Bose–Hubbard model on the hexagonal diamond lattice at fixed chemical potential: moment bootstrap

Each site of the infinite hexagonal diamond lattice (puckered honeycomb layers, joined by axial bonds) holds any number of bosons, n = b†b. A site has 3 layer bonds and 1 axial bond.
H = −Σ_layer (b_i†b_j + h.c.) − ½ Σ_axial (b_i†b_j + h.c.) + 3 Σ n_i(n_i − 1) − (11/2) Σ n_i.
Bound e, the lowest energy per site over all particle numbers.

Bounds and proved ranges are rounded outwards (lower ends down, upper ends up). Gaps come from the rounded bounds.

For a first lower bound, dropping (b_i − b_j)†(b_i − b_j) ≥ 0 from every bond leaves 3n(n − 1) − 9n on each site. For n = 0, 1, 2, … this convex function starts 0, −9, −12, −9, 0, so e ≥ −12.

Trial states give the upper bounds −8.967 from a mean-field product with ⟨n⟩ = 1.82 and |⟨b⟩| = 1.24; −9.023 from a product of clusters of 4 sites.

The bootstrap works with the moments of a large periodic lattice's ground state, which stays a ground state when averaged over the space group, complex conjugation and the global phase. Let 1 be a neighbour of site 0 across a layer bond and 2 be a neighbour across an axial bond, and average over the choices. Then
e = −(11/2)⟨n⟩ + 3⟨b†²b²⟩ − 3⟨b₀†b₁⟩ − ½⟨b₀†b₂⟩.
Minimizing this under constraints that the ground state obeys gives a lower bound. For any operators O, the matrix ⟨O†O′⟩ is positive (positivity), and ⟨[H, O]⟩ = 0 (stationarity). As no O can lower the energy, the matrix G(O, O′) = ½⟨O†[H, O′] + O′†[H, O]⟩ is positive too (stability). For example,
G(b, b) = (11/2)⟨n⟩ − 6⟨b†²b²⟩ + 3⟨b₀†b₁⟩ + ½⟨b₀†b₂⟩
G(b†, b†) = −11/2 + (13/2)⟨n⟩ + 6⟨b†²b²⟩ − 3⟨b₀†b₁⟩ − ½⟨b₀†b₂⟩
G(n, n) = 3⟨b₀†b₁⟩ + ½⟨b₀†b₂⟩
G(b², b²) = 5⟨b†²b²⟩ − 12⟨b†³b³⟩ + 6⟨b₀†²b₀b₁⟩ + ⟨b₀†²b₀b₂⟩
G(b†b², b†b²) = −½⟨b†²b²⟩ − (25/2)⟨b†³b³⟩ − 6⟨b†⁴b⁴⟩ + 6⟨b₀†²b₀b₁⟩ + ⟨b₀†²b₀b₂⟩ + 3⟨b₀†³b₀²b₁⟩ + ½⟨b₀†³b₀²b₂⟩
G(b†², b†²) = −10 + 52⟨n⟩ + 67⟨b†²b²⟩ + 12⟨b†³b³⟩ − 12⟨b₀†b₁⟩ − 2⟨b₀†b₂⟩ − 6⟨b₀†²b₀b₁⟩ − ⟨b₀†²b₀b₂⟩
G(b, b†b²) = −½⟨b†²b²⟩ − 6⟨b†³b³⟩ + 3⟨b₀†²b₀b₁⟩ + ½⟨b₀†²b₀b₂⟩

The first rung is positivity for the operators 1, b₀², b₀³, and b, b† and n on site 0 and its 4 neighbours. Later rungs add stationarity and stability, which grow with the moments in use, and these groups of operators with their adjoints (not counting any that the first rung has):
hops (8 operators): b_i†b_j, n_j on bonds at site 0
far (24 operators): b within two steps
two-step (36 operators): b_i†b_k for two-step paths that contain site 0
cubics (42 operators): b_i, n_i b_i, n_i b_j, b_i†b_j² on the hops' bonds
pairs (17 operators): b_i², b_i b_j there
quartics (25 operators): b_i†²b_i², b_i†²b_i b_j, n_i n_j there
integers: ⟨O†(n₀ − m)(n₀ − m − 1)O′⟩ is positive, for m = 0…3 and O of degree 2 or less
Each dual certificate is checked in interval arithmetic. Its residual is controlled by a priori bounds ⟨b†ᵏbᵏ⟩ ≤ 2.5, 3.8, 4.4, 4.3, … for k = 1, 2, …, which follow from G(bᵏ, bᵏ) ≥ 0.

Each row keeps the earlier constraints. Where there was a choice, the first column shows the gap that each candidate would leave, and the best was taken. Gaps to −9.023 are relative to the size of the best trial state's hopping energy, which is 5.38.
gap if added | added | moments | largest matrix | e ≥ | gap | seconds (other candidates excluded)
– | first rung | 11 | 6 | −12.001 | 55% | 0.03
– | stationarity and stability | 22 | 6 | −12.001 | 55% | 0.03
hops 13%, far 55%, two-step 29%, cubics 20%, pairs 55%, quartics 41%, integers 55% | hops | 87 | 14 | −9.704 | 13% | 0.07
far 13%, two-step 9.3%, cubics 8.8%, pairs 9.8%, quartics 7.8%, integers 13% | quartics | 193 | 39 | −9.443 | 7.8% | 0.2
far 7.8%, two-step 5.6%, cubics 7.0%, pairs 7.8%, integers 7.5% | two-step | 325 | 75 | −9.322 | 5.6% | 0.4
far 5.3%, cubics 5.0%, pairs 5.5%, integers 5.5% | cubics | 551 | 75 | −9.290 | 5.0% | 1
far 4.1%, pairs 5.0%, integers 4.9% | far | 740 | 75 | −9.246 | 4.1% | 2
pairs 4.1%, integers 4.1% | integers | 754 | 75 | −9.244 | 4.1% | 2
– | pairs | 754 | 75 | −9.244 | 4.1% | 3
The last rung has 89 stationarity equations. Its gap is 8.8%* without quartics, 7.3% without stability, 5.3% without cubics, 5.1% without hops, 5.1% without two-step, 4.9% without far, 4.3% without stationarity and still 4.1% without integers or without pairs. An asterisk means that the solver stalled short of the optimum, and the entry is the best that was certified with those constraints or some of them.

Some optimal moments of the first and last rungs follow. They are uncertified, and quantities at an optimum use their unrounded values. Extremizing a moment on the last rung, with the energy held below the best trial state's, proves a range for it. A dash marks a first-rung moment that isn't in e.
moment | first rung | last rung | proved range
⟨n⟩ | 2.00 | 1.84 | 1.72 to 1.95
⟨b†²b²⟩ | 2.00 | 2.12 | 1.79 to 2.41
⟨b₀†b₁⟩ | 2.00 | 1.58 | 1.40 to 1.67
⟨b₀†b₂⟩ | 2.00 | 1.53 | 0.96 to 1.65
⟨n₀n₁⟩ | – | 3.28 | 2.85 to 3.66
⟨b†³b³⟩ | – | 1.30 | 0.91 to 1.59
At the last optimum, G(b, b†b²)² ≤ G(b, b) G(b†b², b†b²) reads 0.781² ≤ 2.87 × 2.85. The density is strictly between 1 and 2, which excludes a Mott insulator of integer filling. In all, −9.244 ≤ e ≤ −9.023. Fitted to the last rung's moments, the operator A ≈ b₀ + 0.71n₀b₀ − 0.61 Σ_layer b_j − 0.22 Σ_axial b_j + 0.092n₀ Σ_layer b_j + 0.032n₀ Σ_axial b_j − 0.14 Σ_layer n_j b_j + 0.068 Σ_axial n_j b_j has ⟨A†A⟩ = 0.013 before rounding, against 1.8 for its first term alone, so its square is a nearly tight constraint.

With stationarity, stability, hops, quartics and two-step added, at other chemical potentials:
coefficient of Σ n | e ≥ | trial state's e | ⟨n⟩
−5/2 | −4.58 | −4.33 | 1.03 to 1.47
−4 | −6.76 | −6.48 | 1.30 to 1.73
−7 | −12.29 | −11.95 | 1.83 to 2.25
−17/2 | −15.63 | −15.27 | 2.09 to 2.51